A moment hierarchy for spins 5/2 on a Möbius ladder with 10 rungs

All 20 sites have spin s = 5/2. H = Σ J Sᵢ·Sⱼ over 30 bonds:
J = 1 on the path 1–2–…–20, 1–11, 1–20, 2–12, 3–13, 4–14, 5–15, 6–16, 7–17, 8–18, 9–19, 10–20
It has 3.7×10¹⁵ states and 40 site symmetries. Enclose its ground-state energy E₀.

Bounds are rounded outwards (lower ones down, upper ones up), and μ is rounded up. Gaps and percentages come from the printed bounds.

Luttinger–Tisza. The matrix J has det(x − J) = (x + 1)³(x − 3)(x² − x − 1)²(x² − 3x + 1)²(x⁴ + 4x³ + x² − 6x + 1)². Its lowest eigenvalue is about −2.9021 (2-fold), so J + μ ⪰ 0 for μ = 2.903. Then H + ½Σ μSᵢ² is a sum of squares, and E₀ ≥ −½Σ μ s(s+1) = −½(20×2.903×8.75) ≥ −254.02. With s² instead, unentangled states have ⟨H⟩ ≥ −181.44.

Or split H into solvable pieces and their symmetry images, and add up the minima. S(A) sums the spins on the sites A:
  0.5 S₁·S(2,11,20) ≥ −0.5×(5/2)×(15/2 + 1) = −10.625 [20 images]
Pairs in several pieces get their full J: 2×0.5 = 1 on 1–2, 1–11 (and pairs equivalent by symmetry). So E₀ ≥ −20×10.625 = −212.5. Luttinger–Tisza's optimum would make 0.5 S₁·S(2,11,20) ≈ −12.7, below its minimum.

Matrix-product states of spin 0 keeping 10, 30, 100 and 300 multiplets (42 s) certify E₀ ≤ −196.30, −200.68, −201.22 and −201.26. From below, minimize ⟨H⟩ over moments that obey ⟨O†O⟩ ≥ 0 for O in a growing span of operators, and two commutator conditions that any ground state meets. Quadratics are Sᵢ·Sⱼ, Sᵢ×Sⱼ and the symmetric traceless tensors SᵢᵃSⱼᵇ (also with i = j). Gaps are relative to the best trial energy, −201.26:
  the identity and the 20 spins, which is Luttinger–Tisza with the best μ (10 moments, <0.1 s): E₀ ≥ −253.94, gap 26%
  + quadratics on the 30 bonds (86 moments, 0.1 s): E₀ ≥ −203.56, gap 1.1%
  + quadratics on 70 pairs within distance 2 (239 moments, 0.3 s): E₀ ≥ −203.11, gap 0.92%
  + quadratics on all 190 pairs (540 moments, 2 s): E₀ ≥ −202.57, gap 0.65%
  + ⟨[H, Sᵢ·Sⱼ×Sₖ]⟩ = 0 (540 moments, 1 s): E₀ ≥ −202.49, gap 0.61%
  + ⟨[O†, [H, O]]⟩ ≥ 0 (540 moments, 4 s): E₀ ≥ −202.20, gap 0.47%
  + Sᵢ(Sⱼ·Sₖ) and Sᵢ·Sⱼ×Sₖ on connected sites (1404 moments, 10 s): E₀ ≥ −201.49, gap 0.11%
So −10.075 ≤ E₀/20 ≤ −10.063. Entanglement gains at least −181.44 + 201.26 = 19.82, and the enclosure's width, 0.23, is 1.2% of that.

The quadratics gain 51.37 in reaching −202.57. That bound falls to −206.53 (8% of the gain lost) without Sᵢ·Sⱼ, falls to −239.15 (71% of the gain lost) without Sᵢ×Sⱼ and falls to −202.61 (under 1% of the gain lost) without the tensors.

Uncertified mean ⟨Sᵢ·Sⱼ⟩ in the last relaxation (trial state in brackets), for 150 of the 190 pairs:
  distance 1: −6.57 (−6.56) on 20 pairs like 1–2, −7.01 (−7.01) on 10 pairs like 1–11
  distance 2: 4.68 (4.67) on 20 pairs like 1–3, 5.76 (5.76) on 20 pairs like 1–10
  distance 3: −3.27 (−3.25) on 20 pairs like 1–4, −4.68 (−4.67) on 20 pairs like 1–9
  distance 4: 1.66 (1.65) on 20 pairs like 1–5
  distance 5: −0.01 (−0.01) on 20 pairs like 1–6
The pieces' gap of 5.6% arises as the trial state's unrounded correlations give 0.5 S₁·S(2,11,20) ≈ −10.06 against −10.625.

With ⟨H⟩ at most the trial energy, quadratics and commutators certify that in any ground state ⟨Sᵢ·Sⱼ⟩, averaged over the 20 pairs like 1–2, is in [−6.65, −6.49], below the unentangled limit −6.25. Likewise S(S+1) ≤ 6.5, so the total spin is at most 2.